When does the well (1 − r)²e^(−r) first bind in the s wave? Pointwise and averaged bounds

Take H = −∇² − g v(r) (ħ = 1, mass ½) in the continuum in three dimensions, with v(r) = (1 − r)²e^(−r). Bound states with ℓ = 0 appear at g = g₁, g₂, …. Write the radial function at zero energy as f/r, and bound g₁ by iterating from f₀ = 1. Compare the start 1 − e^(−r), and the case of v multiplied by e^(−r).

Bounds are rounded outwards (lower ones down, upper ones up), and Temple's parameter ρ is rounded down. Errors and gaps come from the printed numbers.

Let h = Gf be the bounded solution of −h″ = v f with h(0) = 0. G has a positive kernel and eigenvalues 1/gⱼ, so g₁ lies between the extremes of f/Gf for any positive f (Collatz–Wielandt). Put fₙ₊₁ = Gfₙ.

v f₀ = (1 − 2r + r²)e^(−r)
f₁ = 3 − (3 + 2r + r²)e^(−r)
f₀/f₁ has its minimum 1/3 = 1/3 ≈ 0.33333 at r = ∞, and diverges at r = 0.
v f₁ = (3 − 6r + 3r²)e^(−r) − (3 − 4r + r⁴)e^(−2r)
f₂ = 59/8 − (9 + 6r + 3r²)e^(−r) + (13/8 + 2r + 9r²/4 + r³ + r⁴/4)e^(−2r)
f₁/f₂ has its minimum 3/(59/8) = 24/59 ≈ 0.40678 at r = ∞, and has its maximum, from the slopes, 1/(7/4) = 4/7 ≈ 0.57143 at r = 0.
v f₂ = (59/8 − 59r/4 + 59r²/8)e^(−r) − (9 − 12r + 3r⁴)e^(−2r) + (13/8 − 5r/4 − r²/8 − 3r³/2 + r⁴/2 + r⁵/2 + r⁶/4)e^(−3r)
f₃ = 102757/5832 − (177/8 + 59r/4 + 59r²/8)e^(−r) + (39/8 + 6r + 27r²/4 + 3r³ + 3r⁴/4)e^(−2r) − (2155/5832 + 595r/972 + 71r²/72 + 137r³/162 + 14r⁴/27 + r⁵/6 + r⁶/36)e^(−3r)
f₂/f₃ has its minimum (59/8)/(102757/5832) = 43011/102757 ≈ 0.41857 at r = ∞, and has its maximum, from the slopes, (7/4)/(2003/486) = 1701/4006 ≈ 0.42461 at r = 0. Then f₄ is found in the same way, but not written out.

G is symmetric, so aᵢ₊ⱼ = ∫₀^∞ v fᵢ fⱼ dr depends only on i + j, and each aₖ/aₖ₊₁ is a Rayleigh quotient above g₁.
a₀ = 1 − 2 + 2 = 1
a₁ = 3 − 6 + 6 − 3/2 + 1 − 3/4 = 7/4 = 1.75, a₀/a₁ = 4/7 ≈ 0.5714286
a₂ = 2003/486 ≈ 4.121399, a₁/a₂ = 1701/4006 ≈ 0.4246131
a₃ = 6500413/663552 ≈ 9.796388, a₂/a₃ = 8204288/19501239 ≈ 0.4207060
a₄ ≈ 23.30208, a₃/a₄ ≈ 0.4204083

Temple's inequality needs a number ρ ≤ g₂. Here Tr G = ∫ r v dr = 3, so g₁ ≤ a₁/a₂ ≤ 0.4247 gives g₂ ≥ 1/(3 − 1/0.4247) ≥ 1.54. With ρ = 1.54, g₁ ≥ (ρaₖ₊₁ − aₖ)/(ρaₖ₊₂ − aₖ₊₁) if the numerator is positive, and k = 0 gives about 1.69500/4.59695. The row for fₙ gives the extremes of fₙ₋₁/fₙ, and then Temple's lower and Rayleigh's upper bound from the unrounded moments up to a₂ₙ, each pair with its relative gap.

iterate | least ratio | greatest | gap/g₁ | Temple | Rayleigh | gap/g₁
f₁ | 0.333 | none | open | 0.368 | 0.4247 | 13%
f₂ | 0.406 | 0.572 | 39% | 0.420296 | 0.420409 | 0.027%
f₃ | 0.4185 | 0.4247 | 1.5% | 0.42037221 | 0.42037354 | 0.00032%
f₄ | 0.42015 | 0.42071 | 0.13% | 0.420373070 | 0.4203730879 | 4.3×10⁻⁶%

A validated node count gives 0.4203730817 < g₁ < 0.4203730818, and g₂ ≈ 3.638. Measured from the middle of that interval, the last step divided the least ratio's error by 8.4 and Rayleigh's by 75. Knowing g₂ ≥ 3.63 would raise Temple's bound at f₂ to 0.4203693, and cut its error from 0.018% to 0.00090%.

Starting instead from f₀ = 1 − e^(−r):
v f₀ = (1 − 2r + r²)e^(−r) − (1 − 2r + r²)e^(−2r)
f₁ = 23/8 − (3 + 2r + r²)e^(−r) + (1/8 + r²/4)e^(−2r)
f₀/f₁ has its minimum 1/(23/8) = 8/23 ≈ 0.34783 at r = ∞, and has its maximum, from the slopes, 1/(3/4) = 4/3 ≈ 1.3333 at r = 0.
v f₁ = (23/8 − 23r/4 + 23r²/8)e^(−r) − (3 − 4r + r⁴)e^(−2r) + (1/8 − r/4 + 3r²/8 − r³/2 + r⁴/4)e^(−3r)
f₂ = 13637/1944 − (69/8 + 23r/4 + 23r²/8)e^(−r) + (13/8 + 2r + 9r²/4 + r³ + r⁴/4)e^(−2r) − (29/1944 + 5r/324 + r²/24 + r³/54 + r⁴/36)e^(−3r)
f₁/f₂ has its minimum (23/8)/(13637/1944) = 5589/13637 ≈ 0.40984 at r = ∞, and has its maximum, from the slopes, (3/4)/(134/81) = 243/536 ≈ 0.45336 at r = 0.
a₀ = 1 − 2 + 2 − 1 + 1 − 1/2 + 1/3 − 2/9 + 2/27 = 37/54 ≈ 0.6851852
a₁ = 65045/41472 ≈ 1.568408, a₀/a₁ = 28416/65045 ≈ 0.4368668
a₂ ≈ 3.717789, a₁/a₂ ≈ 0.4218657
So a₁/a₂ gives g₁ ≤ 0.4219, an error of 0.36% instead of 1.0%, and f₁/f₂ lies between 0.409 and 0.454, a gap of 11% instead of 39%.

For v multiplied by e^(−r), from f₀ = 1:
v f₀ = (1 − 2r + r²)e^(−2r)
f₁ = 1/8 − (1/8 + r²/4)e^(−2r)
f₀/f₁ has its minimum 1/(1/8) = 8 at r = ∞, and diverges at r = 0.
v f₁ = (1/8 − r/4 + r²/8)e^(−2r) − (1/8 − r/4 + 3r²/8 − r³/2 + r⁴/4)e^(−4r)
f₂ = 23/2048 − (1/64 + r²/32)e^(−2r) + (9/2048 − r/256 + 3r²/256 + r⁴/64)e^(−4r)
f₁/f₂ has its minimum (1/8)/(23/2048) = 256/23 ≈ 11.130 at r = ∞, and has its maximum, from the slopes, (1/4)/(5/512) = 128/5 = 25.6 at r = 0.
a₀ = 1/2 − 1/2 + 1/4 = 1/4 = 0.25
a₁ = 1/16 − 1/16 + 1/32 − 1/32 + 1/64 − 3/256 + 3/256 − 3/512 = 5/512 = 0.009765625, a₀/a₁ = 128/5 = 25.6
a₂ = 319/497664 ≈ 0.0006409947, a₁/a₂ = 4860/319 ≈ 15.23511
a₃ ≈ 0.00004807647, a₂/a₃ = 41811968/3136019 ≈ 13.33282
a₄ ≈ 3.750443×10⁻⁶, a₃/a₄ ≈ 12.81888
Tr G³ = 253/497664 ≈ 0.00050838 and g₁ ≤ a₁/a₂ ≤ 15.24 allow ρ = 16.4. Temple's quotient at f₂ is about 0.000147459/0.0000134308, so the moments give 10.9 ≤ g₁ ≤ 12.82, while f₁/f₂ lies between 11.1 and 25.6. These gaps are 15% and 115% of the node count's g₁ ≈ 12.62.